Quantum Max Cut on a graph with 9 vertices and 12 edges

On 9 qubits, hᵢⱼ = (1 − SWAPᵢⱼ)/2 projects on a singlet. Bound the top eigenvalue λ of Σ hᵢⱼ over the 12 edges 1–2, 1–4, 2–3, 3–4, 3–5, 4–5, 5–6, 5–9, 6–7, 6–9, 7–8, 8–9.

Bounds are rounded outwards (lower ones down, upper ones up). Percentages come from the printed bounds, and the share of λ that the matching achieves is rounded down.

Any state's score bounds λ from below. A maximum cut, {1,3,5,7,9} | {2,4,6,8}, misses 3–5, 5–9, and scores 10/2 as a product state. Singlets on the matching 1–4, 3–5, 6–9, 7–8 leave 1/4 on the other edges, and score 4 + 8/4 = 6.

From above, a star of d edges has Σh ≤ (d+1)/2, so the positive parts of 2⟨h⟩ − 1 form a fractional matching. Its dual, yᵢ + yⱼ ≥ 1 with y = 1/2 on every vertex, gives λ ≤ (12 + 4.5)/2 = 8.25.

Squares of Hermitian operators are nonnegative, and expand by h² = h and {hᵢⱼ, hᵢₖ} = (hᵢⱼ + hᵢₖ − hⱼₖ)/2. Images are under the 8 symmetries generated by (6 9)(7 8), (1 2)(3 4) and (1 7)(2 8)(3 9)(4 6).
  (4 − 2h₁₂ − 3h₁₄)² = 16 − 9h₁₂ − 12h₁₄ − 3h₂₄, weight 7, 4 images
  (4 − 3h₁₄ − h₃₄ − 2h₄₅)² = 16 − 10.5h₁₄ − 4.5h₃₄ − 8h₄₅ − 1.5h₁₃ − 3h₁₅ − h₃₅, weight 4, 4 images
  (3 − 2(h₃₄ + h₃₅ + h₄₅))² = 9 − 6(h₃₄ + h₃₅ + h₄₅), weight 15, 2 images
The weighted sum is ≥ 0, with constant 4×7×16 + 4×4×16 + 2×15×9 = 974. Dropping non-edges, each coefficient of −h should reach 126:
  1–2, 7–8: 2×7×9 = 126
  1–4, 2–3, 6–7, 8–9: 7×12 + 4×10.5 = 126
  3–4, 6–9: 2×4×4.5 + 15×6 = 126
  3–5, 4–5, 5–6, 5–9: 4×1 + 4×8 + 15×6 = 126
So λ ≤ 974/126 < 7.7302.

Diagonalization certifies 7.16992 ≤ λ ≤ 7.16993. Measured from the lower end, the stars are 15% off and these squares 7.8%. At level k of a hierarchy, a semidefinite program finds the best sum of squares of degree-k polynomials in Paulis or swaps:
  Pauli level 1 (9 moments): λ ≤ 9.5565, 33% off
  swap level 1 (73 moments): λ ≤ 7.2281, 0.81% off
  Pauli level 2 (73 moments, 0.1 s): λ ≤ 7.1897, 0.28% off
  swap level 1 plus products of two edges (175 moments, 0.2 s): λ ≤ 7.16993, <0.001% off

Uncertified ⟨h⟩ at swap level 1 (in brackets, the top eigenstate), for one edge of each symmetry class: 0.65 (0.65) on 1–2, 0.79 (0.79) on 1–4, 0.59 (0.65) on 3–4, 0.39 (0.35) on 3–5. The relaxation puts 12.124 on the 36 pairs within {1…9}, where a total spin ≥ 1/2 allows (9 − 1)(9 + 3)/8 = 12. That constraint alone gives 7.2162, closing 20% of the gap. Summed before rounding, the relaxation puts 3.614 on 1–2, 1–4, 2–3, 3–4, 3–5, 4–5, whose top eigenvalue is ≈ 3.589. That constraint with its symmetry images gives 7.1775, closing 87% of the gap.

Total spin 9/2 scores 0. For each lower total spin S, the top eigenvalue, and its bound from swap level 1 with ⟨hS²⟩ = S(S+1)⟨h⟩ imposed:
  S = 7/2, irrep [8,1], dimension 9 − 1 = 8: x/2 ≈ 2.651, where x² − 7x + 9 = 0; bound 2.674
  S = 5/2, irrep [7,2], dimension 36 − 9 = 27: x/2 ≈ 4.618, where x² − 14x + 44 = 0; bound 4.815
  S = 3/2, irrep [6,3], dimension 84 − 36 = 48: x/2 ≈ 6.046, where x⁴ − 36x³ + 477x² − 2758x + 5875 = 0; bound 6.324
  S = 1/2, irrep [5,4], dimension 126 − 84 = 42: 7.170; bound 7.210
Only S = 1/2 has a bound reaching λ.

By the printed squares alone, the matching achieves 6/7.7302 ≥ 77.6% of λ.